Proving the ground-state spin of a dimer of σ-bonded four-orbital ions with 14 electrons as the hopping varies

The cluster has eight orbitals and 14 electrons, with model parameters in eV:
- ion A: orbitals σ, a, b and c at ε = 0; U = 1.5, J = 0.3
- ion B: orbitals σ, a, b and c at ε = −0.5; U = 1.5, J = 0.3
Each atom has Σ εᵢnᵢ + U Σ nᵢ↑nᵢ↓, plus Kanamori's (U − 5J/2)nᵢnⱼ − 2J Sᵢ·Sⱼ + J(c†ᵢ↑c†ᵢ↓cⱼ↓cⱼ↑ + h.c.) for each pair of its orbitals. The hopping −t Σσ (c†ᵢσ cⱼσ + h.c.) has t = 0.6 for A(σ)–B(σ).

Let H(λ) be this Hamiltonian with every hopping multiplied by λ. E(S) is the finite model's lowest energy with 14 electrons and total spin S. Which spin is lowest at each point of 0.2 ≤ λ ≤ 0.8?

Lower bounds are rounded down, intervals where the spin is proved are rounded inwards, and those that contain a crossing outwards. Percentages come from the printed intervals.

Values on a grid prove nothing in between, but each E is a minimum of functions linear in λ, and so is concave. It therefore lies above the chord through any two lower bounds, between their points, and below the straight line ⟨H(λ)⟩ of any one trial state, whose slope is that state's hopping energy per unit λ. The lower bounds below come from verified Cholesky factorizations (the numbers of multiplets are 36 for S = 0 and 28 for S = 1; 0.03 s in all), and the lines from the lowest state at each point, rounded upwards.

λ | E(0) ≥ | line above E(0) | E(1) ≥ | line above E(1)
0.2 | 32.4525 | 32.5431 − 0.4521λ | 32.4199 | 32.5308 − 0.5538λ
0.5 | 32.2528 | 32.6647 − 0.8234λ | 32.2458 | 32.5418 − 0.5918λ
0.525 | 32.2320 | 32.674 − 0.8416λ | 32.2310 | 32.5422 − 0.5925λ
0.8 | 31.9798 | 32.7611 − 0.9764λ | 32.0674 | 32.5449 − 0.5967λ

The lines above E(1) from λ = 0.2 and 0.5 meet at λ ≈ 0.2895, at a height of 32.3705. The rival chord, under E(0), is at 32.3929 there and clears both ends too, so S = 1 on that whole interval. The points were chosen one at a time, each near the middle of a long stretch that was still open. Using every interval's chords and the lines from its two ends, they decide this much:

point added | proved | share of the range left open
0.2 and 0.8 | S = 1 on (0.2, 0.34); S = 0 on (0.576, 0.8) | 39%
0.5 | S = 1 on (0.2, 0.521); S = 0 on (0.532, 0.8) | 1.8%
0.525 | S = 1 on (0.2, 0.5276); S = 0 on (0.5298, 0.8) | 0.37%

The triplet and the singlet cross somewhere in 0.5276 ≤ λ ≤ 0.5298. At λ = 0.525 their lines' slopes are −0.5925 and −0.8416, so raising λ favours the singlet.